The monomer–dimer gas on the square lattice with third neighbours

The infinite square lattice with third neighbours has a site at each integer (r₁,r₂). Sites that differ by (1,0) or (0,1) share a bond of type 1, and those that differ by (2,0) or (0,2) share a bond of type 2. Dimers cover bonds, no two sharing a site, with activity 3z on type 1 and z on type 2, where z = 1. Bound the pressure p = lim (ln Z)/N per site.

Bounds are rounded outwards (lower ones down, upper ones up), and the gaps between them come from the printed numbers.

By Heilmann–Lieb the matching polynomial's roots are real, with squares x ≤ 4×15 = 60, as a path continues along bonds of total weight at most 15. So p is the mean of g(x) = ½ ln(1 + x), whose derivatives alternate in sign. By Godsil, ⟨xᵏ⟩ counts closed walks of length 2k on the tree of self-avoiding paths, each outward step weighted by its activity over z.

From any site, the paths of 1, 2, … steps weigh 16, 216, 2820, 36028, 451208, and the closed walks of 2, 4, … steps 16, 16² + 4×3×13 + 4×15 = 472, 16³ + 2×16×216 + 4×3×13² + 4×15² + 2820 = 16756, then 651464 and 26732656.
With two rings of 3 bonds per cell, of total weight 18, the mean first departs from that on the tree of all non-reversing paths at k = 3: 16864 − 6×18 = 16756.

For k = 0, 1, …, the moments mₖ = ⟨xᵏ⟩ begin 1, 16, 472, 16756, 651464, 26732656, 1136694484, 49562971460. The means of (60 − x)xᵏ begin 44, 488, 11564, 353896, 12355184, 467264876.

A Gauss, Radau or Lobatto rule replaces the spectrum by a few weighted nodes with the same moments up to order K, fixing none, one or both ends of x's range as nodes. The others are the roots of a polynomial that is orthogonal under the weight which vanishes at those ends. The rule integrates a Hermite interpolant of g, whose remainder has one sign, so rules with a node at 0 give lower bounds and the others upper bounds.
K = 1: Lobatto gives (11/15) g(0) + (4/15) g(60), so p ≥ 0.548.
   Gauss gives g(16), so p ≤ 1.417.
K = 2: Radau gives (27/59) g(0) + (32/59) g(59/2), so p ≥ 0.926.
   Radau gives (242/269) g(122/11) + (27/269) g(60) ≈ 1.1211 + 0.2063, so p ≤ 1.328.
K = 3: Lobatto gives 0.3901 g(0) + 0.56726 g(2891/122) + 0.04263 g(60) ≈ 0 + 0.9095 + 0.0876, so p ≥ 0.997.
   Gauss, from the roots of 18x² − 767x + 3776, gives 0.6698 g(5.680) + 0.3302 g(36.93) ≈ 0.6360 + 0.6003, so p ≤ 1.237.
K = 4: Radau, from the roots of 2832x² − 157162x + 1670467, gives 0.2949 g(0) + 0.4854 g(14.33) + 0.2197 g(41.17) ≈ 0 + 0.6625 + 0.4110, so p ≥ 1.073.
   Radau, from the roots of 16917x² − 620512x + 2435947, gives 0.60326 g(4.471) + 0.37787 g(32.21) + 0.018868 g(60) ≈ 0.513 + 0.662 + 0.039, so p ≤ 1.214.
K = 5: Lobatto, from the roots of x² − 49.695x + 452.42, gives 0.26594 g(0) + 0.461483 g(12.003) + 0.264190 g(37.692) + 0.00838286 g(60) ≈ 0 + 0.592 + 0.483 + 0.017, so p ≥ 1.092.
   Gauss, from the roots of 492579x³ − 33589182x² + 557017616x − 1311841676, gives 0.4837 g(2.812) + 0.35967 g(21.66) + 0.15667 g(43.72) ≈ 0.324 + 0.561 + 0.298, so p ≤ 1.183.

Gaps are relative to the last row's midpoint, p ≈ 1.14.
K | p ≥ | p ≤ | gap/p
6 | 1.116 | 1.175 | 5.2%
7 | 1.123 | 1.162 | 3.4%
8 | 1.132 | 1.159 | 2.4%
9 | 1.135 | 1.153 | 1.6%
These rules and 9 exact moments took 1 s. The Mayer series begins 8 − 118 + 8378/3 − 81433 ≈ −78750, with growing terms. At K = 8, knowing only x ≤ 120 gives p ≤ 1.161, and having no ceiling p ≤ 1.162, which multiply the gap by 1.1 and 1.1.

The covered share of the sites is ρ = ⟨zx/(1 + zx)⟩. Its derivatives in x alternate too, and the rules without the top node are Padé approximants. These are the first few.
ρ ≤ 16z/(1 + 16z) ≤ 0.9412
ρ ≥ 32z/(2 + 59z) ≥ 0.5245
ρ ≤ (288z + 3776z²)/(18 + 767z + 3776z²) ≤ 0.8911
ρ ≥ (45312z + 1177888z²)/(2832 + 157162z + 1670467z²) ≥ 0.6682
K = 9 gives 0.762 ≤ ρ ≤ 0.814. The Bethe approximation, which ignores rings, gives p ≈ 1.1471, and that is not excluded by the bounds.